Bazley's matrices for the lowest S state of two particles of masses 3/2 and 1 around a charge 2

In the continuum, with a fixed nucleus, in units of 1/2 bohr and 4 hartree,
H = p₁²/3 + p₂²/2 − 1/r₁ − 1/r₂ + 1/(2r₁₂).
Bound E, the bottom of the spectrum with L = 0 and even parity.

Final and intermediate bounds are rounded outwards (lower ones down, upper ones up), with their coefficients rounded in the safe direction. Gaps come from the printed bounds.

1. No repulsion. The lowest S levels Eₖ are −5/4 (1s1s), −7/8 (1s2s), −29/36 (1s3s) and −25/32 (1s4s), with the continuum at −3/4, so E ≥ −1.25. The radial functions, before normalizing, are
1s of particle 1: e^(−3r/2); 1s of particle 2: e^(−r); 2s of particle 2: (2 − r)e^(−r/2); 3s of particle 2: (27 − 18r + 2r²)e^(−r/3).

2. The matrix B of r₁₂. With x < y the two radii, r₁₂'s Legendre series contains (x²/(3y) + y)P₀. Call the radial integrals Dₖ. For example, particle 1's 1s cloud, spherically averaged, lies at a mean distance r + 4/(9r) − (4/(9r) + 1/3)e^(−3r) from a point at radius r.
B₁₁ = D₀ = 1.852
B₁₂ = D₀ ≈ −0.496624
B₂₂ = D₀ ≈ 6.10059
B₁₃ = D₀ ≈ −0.212197
B₂₃ = D₀ ≈ −1.82474
B₃₃ = D₀ ≈ 13.5463

3. Projecting the repulsion. On any span of these states, 1/(2r₁₂) ≥ B⁻¹/2 by Cauchy–Schwarz, while states outside it keep at least the next bare level. With 1s1s alone, B₁₁ = 1.852 gives E ≥ min(−5/4 + 1/(2·1.852), −7/8) = −1815/1852 ≥ −0.9801.
For more states, let M = 2B + diag(1/(Eₖ − e)). By Sylvester's law of inertia, the projected operator has as many levels below e as there are Eₖ < e, less the number of M's negative pivots. Each M below comes from the rounded B, and its pivots have the same signs with the exact B.
With 1s2s added, at e = −0.9768, above one bare level, M ≈ [0.04368, −0.993248; −0.993248, 22.02436] has pivots 0.044, −0.56. So E ≥ −0.9768.
With 1s3s added, at e = −0.9760, above one bare level, M ≈ [0.05436, −0.993248, −0.424394; −0.993248, 22.10217, −3.64948; −0.424394, −3.64948, 32.9596] has pivots 0.054, 3.95, −3.25. So E ≥ −0.9760.
Likewise, at e = −0.7912, above three bare levels, M ≈ [1.52440, −0.993248, −0.424394; −0.993248, 0.26801, −3.64948; −0.424394, −3.64948, −42.5668] has pivots 1.52, −0.38, −2.03, so the second S level is at least −0.7912.

4. A trial state. Couple the orbitals e^(−2r) (s) and e^(−r) (s), which have ⟨p²⟩ = 4 and 1, and ⟨1/r⟩ = 2 and 1.
The first has the potential 1/r − (1/r + 2)e^(−4r), which over the second's radial density 4r²e^(−2r) gives F⁰ ≈ 1 − 0.111111 − 0.074074 = 0.814815.
Multiplying the exponents by t gives ⟨H⟩ ≤ 1.833334t² − 2.592592t, whose minimum at t ≈ 0.7071 proves E ≤ −0.9165.

Result: −0.976 ≤ E ≤ −0.9165. Relative to the trial energy's rise above step 1, 0.3335, the gaps are 19.1% (one state), 18.1% (two states) and 17.8% (three states). A large basis gives −0.9292 (uncertified), 0.0468 above the lower bound and 0.0127 below the upper. Removing the outer particle within this sector takes between 0.666 and 0.904 hartrees.